A particle in an undecomino

· A · ·
B C D ·
E F G H
I J · K

A to K are unit squares. Bound the lowest eigenvalue λ of the continuum −∇² in the lettered region, with ψ = 0 on its walls. Is the five-point finite-difference eigenvalue a bound here?

Bounds are rounded outwards (lower ones down, upper ones up). Gaps and percentages come from the printed bounds.

Enlarging the region lowers λ, so the enclosing 4×4 box gives λ ≥ π²(1/16 + 1/16) ≥ 1.233. Rounding it into a disc of the same area 11 also lowers it (Faber–Krahn), so λ ≥ 2.4048²π/11 ≥ 1.651. Along a wall-to-wall chord of length ℓ, the kinetic energy is at least π²/ℓ² per unit probability. Summed over the axis-parallel chords through a point, 1/ℓ² is 1/16 + 1/16 = 1/8 in F; 1/16 + 1/9 = 25/144 in C and E; 1/9 + 1/9 = 2/9 in B; 1/16 + 1/4 = 5/16 in G, H and J; 1/9 + 1/4 = 13/36 in D and I; 1/16 + 1 = 17/16 in A; and no less in K. So λ ≥ π²/8 ≥ 1.233.

The inscribed 3×2 rectangle BCDEFG gives λ ≤ 13π²/36 ≤ 3.565. A better trial state mixes the normalized ground states of four rectangles, each extended by zero: u₁ on BCDEFG (3×2, level 3.565), u₂ on BCEFIJ (2×3, level 3.565), u₃ on ACFJ (1×4, level 10.49) and u₄ on EFGH (4×1, level 10.49). Where they overlap, (∫uᵢuⱼ, ∫∇uᵢ·∇uⱼ) is (0.656, 1.44) for u₁u₂; (0.607, 1.05) for u₁u₃; (0.534, 1.65) for u₁u₄ and u₂u₃; (0.429, 0.737) for u₂u₄; (0.335, 0.415) for u₃u₄. These are rounded to the safe side, and ψ = 10u₁ + 10u₂ + u₃ + u₄ has ∫ψ² ≥ 375.95 and ∫|∇ψ|² ≤ 1124.55, so λ ≤ 2.992.

Hersch's method gives each shared edge its own number p, and adds p∫ψ² over that edge to the energy on one side and −p∫ψ² on the other, which changes nothing in total. Each square then separates into intervals with these Robin coefficients at their ends (∞ at walls), and λ is at least the lowest square's level. The table gives each interval's two coefficients and its ground state, with rounded constants and coordinates measured within the square, and adds up the exact levels, each rounded down.

square | x ends: ground state | y ends: ground state | level ≥
A | (∞, ∞): sin(πx) | (−2.7, ∞): sinh(2.67(1−y)) | 9.869 − 7.153 = 2.716
B | (∞, −0.9): sin(0.542x) | (−0.2, ∞): sin(1.43(1−y)) | 0.294 + 2.050 = 2.344
C | (0.9, 0.8): cos(1.22x − 0.64) | (−0.3, 2.7): sin(0.927(1−y) + 0.33) | 1.482 + 0.859 = 2.341
D | (−0.8, ∞): sin(0.759(1−x)) | (−0.3, ∞): sin(1.35(1−y)) | 0.576 + 1.829 = 2.405
E | (∞, −0.4): sin(1.26x) | (0.7, 0.2): cos(0.889y − 0.67) | 1.598 + 0.789 = 2.387
F | (0.4, 0.9): cos(1.06x − 0.36) | (1.2, 0.3): cos(1.10y − 0.83) | 1.129 + 1.203 = 2.332
G | (−0.9, 1.9): sinh(0.733(1−x) + 0.41) | (∞, 0.3): sin(1.74y) | −0.538 + 3.032 = 2.494
H | (−1.9, ∞): sinh(1.80(1−x)) | (2.7, ∞): sin(2.41(1−y)) | −3.236 + 5.819 = 2.583
I | (∞, −0.4): sin(1.26x) | (∞, −0.7): sin(0.921y) | 1.598 + 0.847 = 2.445
J | (0.4, ∞): sin(1.79(1−x)) | (∞, −1.2): sinh(0.790y) | 3.206 − 0.625 = 2.581
K | (∞, ∞): sin(πx) | (∞, −2.7): sinh(2.67y) | 9.869 − 7.153 = 2.716

Hence λ ≥ 2.332, set by F. Subdividing tightens this. Each row below uses the optimal p on its grid for the lower bound, and Rayleigh–Ritz with piecewise biquadratic functions for the upper one. Graded parts grow as 1:3:5:… from both ends.

parts per side | numbers p | functions | lower | upper | gap/upper | time
1 | 13 | 27 | 2.386 | 2.601 | 8.3% | 8 ms
2 equal | 70 | 141 | 2.454 | 2.576 | 4.7% | 20 ms
4 equal | 316 | 633 | 2.507 | 2.566 | 2.3% | 40 ms
8 equal | 1336 | 2673 | 2.535 | 2.562 | 1.1% | 0.1 s
8 graded | 1336 | 2673 | 2.546 | 2.559 | 0.51% | 90 ms
16 graded | 5488 | 10977 | 2.5547 | 2.5585 | 0.15% | 0.5 s

The certificate's 2.332 closes 75% of the gap between Faber–Krahn's 1.651 and the upper bound 2.5585.

On a box, the five-point Laplacian always underestimates λ. On this region it gives, in floating point:

spacing | inner points | eigenvalue | verdict
1/2 | 27 | 2.6463 | too high
1/3 | 73 | 2.6260 | too high
1/4 | 141 | 2.6102 | too high
1/6 | 343 | 2.5920 | too high
1/8 | 633 | 2.5825 | too high
1/12 | 1477 | 2.5732 | too high
1/16 | 2673 | 2.5688 | too high
1/24 | 6121 | 2.5646 | too high

So it is not a lower bound here.